How much charge puts FBe¹²⁺'s 1sσ level at −78.125?

An electron in ℝ³ has H = −½Δ − λ(9/r_A + 4/r_B) in atomic units, with A and B fixed 0.08 apart. 1sσ is the lowest level with axial angular momentum 0. We enclose the coupling λ at which its energy is −78.125.

Bounds are rounded outwards (lower ones down, upper ones up), and the denominator ⟨P·WP⟩ is rounded down. Gaps come from the printed bounds.

Put ξ = (r_A+r_B)/0.08, η = (r_B−r_A)/0.08 and ψ = e^(−0.5ξ)P(ξ,η). Times 2r_Ar_B, the equation becomes LP = λWP, with W = 1.04ξ + 0.4η ≥ 0.64 and
LP = −(ξ²−1)(P_ξξ − P_ξ) − 2ξ(P_ξ − 0.5P) − (1−η²)(P_ηη − 0.25P) + 2ηP_η.
L is symmetric for the weight e^(−ξ), under which ξ and η are independent, with ⟨ξ⟩ = 2, ⟨ξ²⟩ = 5, ⟨ξ³⟩ = 16, ⟨ξ⁴⟩ = 65, ⟨η²⟩ = 1/3, ⟨η⁴⟩ = 1/5, ⟨η⁶⟩ = 1/7 and ⟨η⁸⟩ = 1/9.

λ is the lowest eigenvalue of this problem, and Temple's bound needs a floor ρ under the second. The values of 1/λ are the eigenvalues of the attraction relative to −½Δ + 78.125. For one charge Z they are (2/25)Z times 1 (once), 1/2, 1/3, …, from hydrogen's levels at m = 0. By Weyl's inequality, the sum's second is at most A's second plus B's first. So 1/λ₂ ≤ (18/25)(1/2) + (8/25)(1), and ρ = 25/17 will do. Adding the two top ones already gives λ ≥ 25/26.

L acts as
L(1) = 0.25 + ξ − 0.25η²,
L(η) = 2.25η + ξη − 0.25η³,
L(η²) = −2 + 6.25η² + ξη² − 0.25η⁴,
L(ξ) = −1 − 1.75ξ + 2ξ² − 0.25ξη²,
so P = 50 + ξ + 11η + 3η² has LP = 5.5 + 48.25ξ + 24.75η + 2ξ² + 11ξη + 6.25η² + 2.75ξη² − 2.75η³ − 0.75η⁴ and WP = 52ξ + 20η + 1.04ξ² + 11.84ξη + 4.4η² + 3.12ξη² + 1.2η³.
Then ⟨P·LP⟩/⟨P·WP⟩ ≈ 6365.129/6200.490, the mean, is between 1.02655 and 1.02656, so λ ≤ 1.02656. The residual f = LP − 1.03WP is
5.5 − 5.31ξ + 4.15η + 0.9288ξ² − 1.1952ξη + 1.718η² − 0.4636ξη² − 3.986η³ − 0.75η⁴.
Averaged over η, f² is about 36.578 − 66.219ξ + 41.358ξ² − 10.151ξ³ + 0.86267ξ⁴, and its exact coefficients give ⟨f²⟩ ≤ 4.60. The variance is at most ⟨f²/W⟩/⟨P·WP⟩, and W ≥ 0.64 puts that under 4.60/(0.64×6200.490) ≤ 0.00116. Temple's bound, mean − variance/(ρ − mean), is λ ≥ 1.02655 − 0.00116/(25/17 − 1.02656) ≥ 1.0239.

Goerisch's device recovers what W ≥ 0.64 wastes: for any polynomial w, ⟨f²/W⟩ ≤ 2⟨fw⟩ − ⟨Ww²⟩ + ⟨(f−Ww)²⟩/0.64. From 7.19 at w = 0, the best w of degrees (0,1) in ξ and η gives 6.51 (λ ≥ 1.02418), (1,2) gives 3.74 (λ ≥ 1.02519), (1,4) gives 3.41 (λ ≥ 1.02531), (2,6) gives 2.00 (λ ≥ 1.02582) and (4,8) gives 1.40 (λ ≥ 1.02604).

At w = 0, dropping any term but the 50 from 50 + ξ + 11η + 3η² leaves [0.93, 1.05] without 11η, [1.008, 1.028] without 3η² and [1.0184, 1.0271] without ξ.

Lehmann's method maximizes Temple's bound over all P of given degrees in ξ and η, still with ρ = 25/17. The small w has the same degrees as P, and the large w, which the gap refers to, one more in ξ and two more in η. Each row raises whichever degree turns out to help more.
degrees | λ ≥ (small w) | λ ≥ (large w) | λ ≤ | gap/λ | time
(0,0) | 0.926 | 0.991 | 1.042 | 5.0% | 2 ms
(0,1) | 1.0066 | 1.0184 | 1.0279 | 0.93% | 3 ms
(0,2) | 1.0212 | 1.0241 | 1.0271 | 0.29% | 4 ms
(1,2) | 1.02528 | 1.02588 | 1.02653 | 0.063% | 10 ms
(2,2) | 1.02602 | 1.02625 | 1.02649 | 0.023% | 20 ms
(3,2) | 1.02620 | 1.02635 | 1.02648 | 0.013% | 40 ms
(3,3) | 1.026388 | 1.026424 | 1.026473 | 0.0048% | 60 ms
(4,3) | 1.026441 | 1.026454 | 1.026472 | 0.0018% | 0.1 s
(5,3) | 1.0264585 | 1.0264639 | 1.0264711 | 0.00070% | 0.1 s

By scaling, charges 9 and 4 at the distance 0.08λ have the energy (−78.125)/λ². By the virial theorem, distance times energy falls as they part, so FBe¹²⁺ at 0.08 has 1sσ above (−78.125)/1.026463 ≥ −76.12.